The order of the levels of a harmonic trap with a Gaussian dimple

In the continuum in three dimensions, H = −½∇² + V(r) (ħ = 1, unit mass), with V(r) = r²/2 − 20e^(−8r²). A level's label starts with its number of radial nodes plus one. In what order do the lowest levels come, and how short a proof does each step have?

Bounds are rounded outwards (lower ones down, upper ones up), and each staircase's heights away from the curve that it bounds, sometimes with an extra margin. Gaps between levels come from the printed numbers.

At a fixed energy ε, the reduced radial function obeys w″ = Qw, with Q = ℓ(ℓ + 1)/r² + 2(V − ε). By Sturm's theorem its zeros count the sector's levels below ε, and raising Q can only remove zeros. So a staircase above Q can prove that one level is below ε, and a staircase below Q that the next is above. The table lists consecutive levels from a validated integration, with the running number of states, not counting spin. It then gives the uncertified kinetic energy, the gap to the next level, between the middles of their intervals and relative to the lower one's kinetic energy, a separating ε, and the fewest steps found for the two staircases, with at most 60 each and round radii.

level | E between | states | ⟨T⟩ | gap | ε | steps
1s | −1.469 and −1.468 | 1 | 4.67 | 82% | 1.2 | 5 + 2
1p | 2.3611 and 2.3612 | 4 | 1.51 | 0.81% | – | none found
2s | 2.3733 and 2.3734 | 5 | 1.75 | 64% | 3.2 | 8 + 6
1d | 3.489 and 3.490 | 10 | 1.77 | 41% | 3.9 | 9 + 12
2p | 4.222 and 4.223 | 13 | 2.70 | 10% | 4.4 | 28 + 23
1f | 4.4989 and 4.4990 | 20 | 2.25 | 3.0% | – | none found
3s | 4.5664 and 4.5665 | 21 | 2.78 | 32% | 5 | 16 + 9
2d | 5.4696 and 5.4697 | 26 | 2.80 | 1.1% | – | none found
1g | 5.4998 and 5.4999 | 35 | 2.75 | – | – | –

Two of these pairs of staircases are written out below. On a step of height ±k², let a be k times its length. Then y = w′/w becomes k(y + k tanh a)/(k + y tanh a) for +k², and k(y − k tan a)/(k + y tan a) for −k². w starts at zero, and the last step adds a zero if it's entered with y < −k. A wall is an infinitely high step, which starts w at zero or ends the count. Each row gives the radius where a step ends, its height (proved in interval arithmetic), a, the new y and the zeros so far. The proof itself uses unrounded a and y.

For 1d < 3.9, Q = 6/r² − 7.8 + r² − 40e^(−8r²), and a staircase above Q must give at least one zero:
r | height | a | y | zeros
0.48 | wall | – | ∞ | 0
0.81 | 12.14 | 1.150 | 4.261 | 0
1.05 | 1.8 | 0.3220 | 2.353 | 0
1.25 | −1.26 | 0.2245 | 1.418 | 0
1.95 | −2.39 | 1.082 | −0.5469 | 0
2.3 | −1.37 | 0.4097 | −1.324 | 0
2.7 | 0.32 | 0.2263 | −2.499 | 0
3.5 | 4.94 | 1.778 | 6.465 | 1
∞ | wall | – | – | 1

For 2p > 3.9, Q = 2/r² − 7.8 + r² − 40e^(−8r²), and a staircase below Q must give at most one zero:
r | height | a | y | zeros
0.13 | 75.61 | 1.130 | 10.72 | 0
0.21 | 9.48 | 0.2463 | 6.228 | 0
0.54 | −6.44 | 0.8374 | 0.9160 | 0
0.88 | −4.54 | 0.7244 | −0.7024 | 0
1.8 | −4.98 | 2.053 | 2.224 | 1
2.05 | −3.95 | 0.4969 | 0.7132 | 1
2.25 | −3.13 | 0.3538 | 0.05198 | 1
2.45 | −2.35 | 0.3066 | −0.4287 | 1
2.65 | −1.47 | 0.2425 | −0.7985 | 1
2.9 | −0.5 | 0.1768 | −1.158 | 1
3.3 | 0.84 | 0.3666 | −1.504 | 1
∞ | 3.27 | – | k ≈ 1.808 | 1

For 3s < 5, Q = −10 + r² − 40e^(−8r²), and a staircase above Q must give at least three zeros:
r | height | a | y | zeros
0.17 | −41.7 | 1.098 | 3.305 | 0
0.235 | −35.6 | 0.3878 | 0.7072 | 0
0.295 | −29.8 | 0.3275 | −1.099 | 0
0.36 | −24 | 0.3184 | −2.931 | 0
0.45 | −17.7 | 0.3786 | −6.370 | 0
1.2 | −8.5 | 2.187 | −0.5504 | 1
1.5 | −7.7 | 0.8325 | −4.603 | 1
2.2 | −5.1 | 1.581 | 1.080 | 2
2.4 | −4.2 | 0.4099 | 0.1543 | 2
2.6 | −3.2 | 0.3578 | −0.4984 | 2
2.75 | −2.4 | 0.2324 | −0.9363 | 2
2.95 | −1.2 | 0.2191 | −1.458 | 2
3.2 | 0.3 | 0.1369 | −2.169 | 2
3.5 | 2.3 | 0.4550 | −3.895 | 2
4.4 | 9.4 | 2.759 | 3.280 | 3
∞ | wall | – | – | 3

For 2d > 5, Q = 6/r² − 10 + r² − 40e^(−8r²), and a staircase below Q must give at most one zero:
r | height | a | y | zeros
0.6 | 4.78 | 1.312 | 2.528 | 0
0.83 | −0.77 | 0.2018 | 1.478 | 0
1.05 | −3.47 | 0.4098 | 0.4971 | 0
2.25 | −5.11 | 2.713 | 1.702 | 1
2.55 | −3.76 | 0.5817 | 0.2707 | 1
2.8 | −2.58 | 0.4016 | −0.3839 | 1
3.1 | −1.4 | 0.3550 | −0.9349 | 1
3.5 | 0.23 | 0.1918 | −1.338 | 1
∞ | 2.73 | – | k ≈ 1.652 | 1